The Lipkin–Meshkov–Glick model with 80 fermions: bounds from sums of squares

80 fermions occupy two 80-fold levels a distance 200 apart, in the multiplet of largest quasi-spin. They have the pair-scattering term −(S₊² + S₋²)/2 and an exchange term 2 (S_x² + S_y²). On the 81 states of S = 40, with [S_x, S_y] = iS_z,
H = S_x² + 3 S_y² + 200 S_z.
Bound the lowest eigenvalue E.

Bounds are rounded outwards (lower ones down, upper ones up). Gaps and percentages come from the printed numbers, unless stated otherwise.

A coherent state along the unit vector n has ⟨S_x²⟩ = 1580 n_x² + 20, so ⟨H⟩ = 1580 n_x² + 4740 n_y² + 8000 n_z + 80. At n = (0, 0, −1), E ≤ −7920.00. At the unrounded minimum the curvatures of ⟨H⟩/S are 279.0 and 437.0, so harmonic fluctuations would lower its −7920.000 by (√437.0 − √279.0)²/4, to −7924.413 (uncertified). With m the projection on the unrounded best n, the states m = 39 and 38 lie 358 and 712 above m = 40, and |⟨40|H|38⟩| ≈ 56.2. Mixing m ≥ 38 gives E ≤ −7924.410, m ≥ 36 gives E ≤ −7924.490 and m ≥ 32 gives E ≤ −7924.491.

Berezin–Lieb. H is an integral over coherent-state projectors, which resolve the identity, of a function found by S_x → 41 n_x and S_x² → 41·41.5 n_x² − 20.5. So E is at least that function's minimum on the sphere. The function is 1701.5 n_x² + 5104.5 n_y² + 8200 n_z − 82. Adding 4100.615 (n² − 1) and completing squares, E ≥ −82 − 4100.615 − 4100²/4100.615 ≥ −8282.01.

Real squares. Adding 2.47 times the Casimir S_x² + S_y² + S_z² = 1640 gives H + 4050.8 = 3.47 S_x² + 5.47 S_y² + 2.47 S_z² + 200 S_z. Completing each square, E ≥ −4050.8 − 100²/2.47 ≥ −8099.39. Equality would need the sharp values S_x = 0, S_y = 0 and S_z ≈ −40.5, against ΔS_x ΔS_y ≥ |⟨S_z⟩|/2 ≈ 20.25.

Complex squares are positive too, and bring in the commutators:
A = 3.446 S_x − 4.332 iS_y, A†A = 11.874916 S_x² + 18.766224 S_y² + 14.928072 S_z,
B = 2.446 S_z + 97.834, B†B = 5.982916 S_z² + 478.603928 S_z + 9571.491556.
With 2.446 times the Casimir,
H + 4011.44 = 3.446 S_x² + 5.446 S_y² + 2.446 S_z² + 200 S_z = A†A/3.446 + B†B/2.446 + r S_y² − 97.834²/2.446,
where r = 5.446 − 4.332²/3.446 ≈ 0.00020 > 0. So E ≥ −4011.44 − 97.834²/2.446 ≥ −7924.561.

Diagonalization gives E ≤ −7924.49153, which is about 4.49 below the best coherent state's −7920.000. Gaps are shares of that 4.49. The ground state's unrounded moments give ⟨A†A/3.446⟩ ≈ 0.00099, ⟨B†B/2.446⟩ ≈ 0.064 and ⟨r S_y²⟩ ≈ 0.0032. The harmonic estimate is too high by 1.7%. The best sums of squares of polynomials of degree d in the spin give these bounds, beside the (uncertified) moments of their dual solutions. Each row has its own certificate, which isn't printed, so d = 1 can beat the rounded squares above.
d | operators | E ≥ | gap | ⟨S_x²⟩ | ⟨S_y²⟩ | ⟨S_z²⟩ | ⟨S_z⟩ | time
1 | 4 | −7924.55655 | 1.4% | 25.13 | 15.90 | 1598.96 | −39.99 | 30 ms
2 | 9 | −7924.49154 | 0.00022% | 25.05 | 15.96 | 1598.99 | −39.99 | 70 ms
exact | – | −7924.49154 | – | 25.05 | 15.96 | 1598.99 | −39.99 | –

For other spins, with the linear terms multiplied by S/40, the energy, that scale and each method's gap are below. The row S = 40 uses the figures above, and the others unrounded ones.
S | E ≤ | scale | Berezin–Lieb | real squares | d = 1 | d = 2
10 | −481.11 | 1.12 | 8146% | 3880% | 5.8% | ≤0.01%
20 | −1962.24 | 2.24 | 8021% | 3889% | 2.9% | ≤0.01%
40 | −7924.49 | 4.49 | 7963% | 3895% | 1.4% | 0.00022%
80 | −31848.99 | 8.99 | 7930% | 3897% | 0.72% | ≤0.01%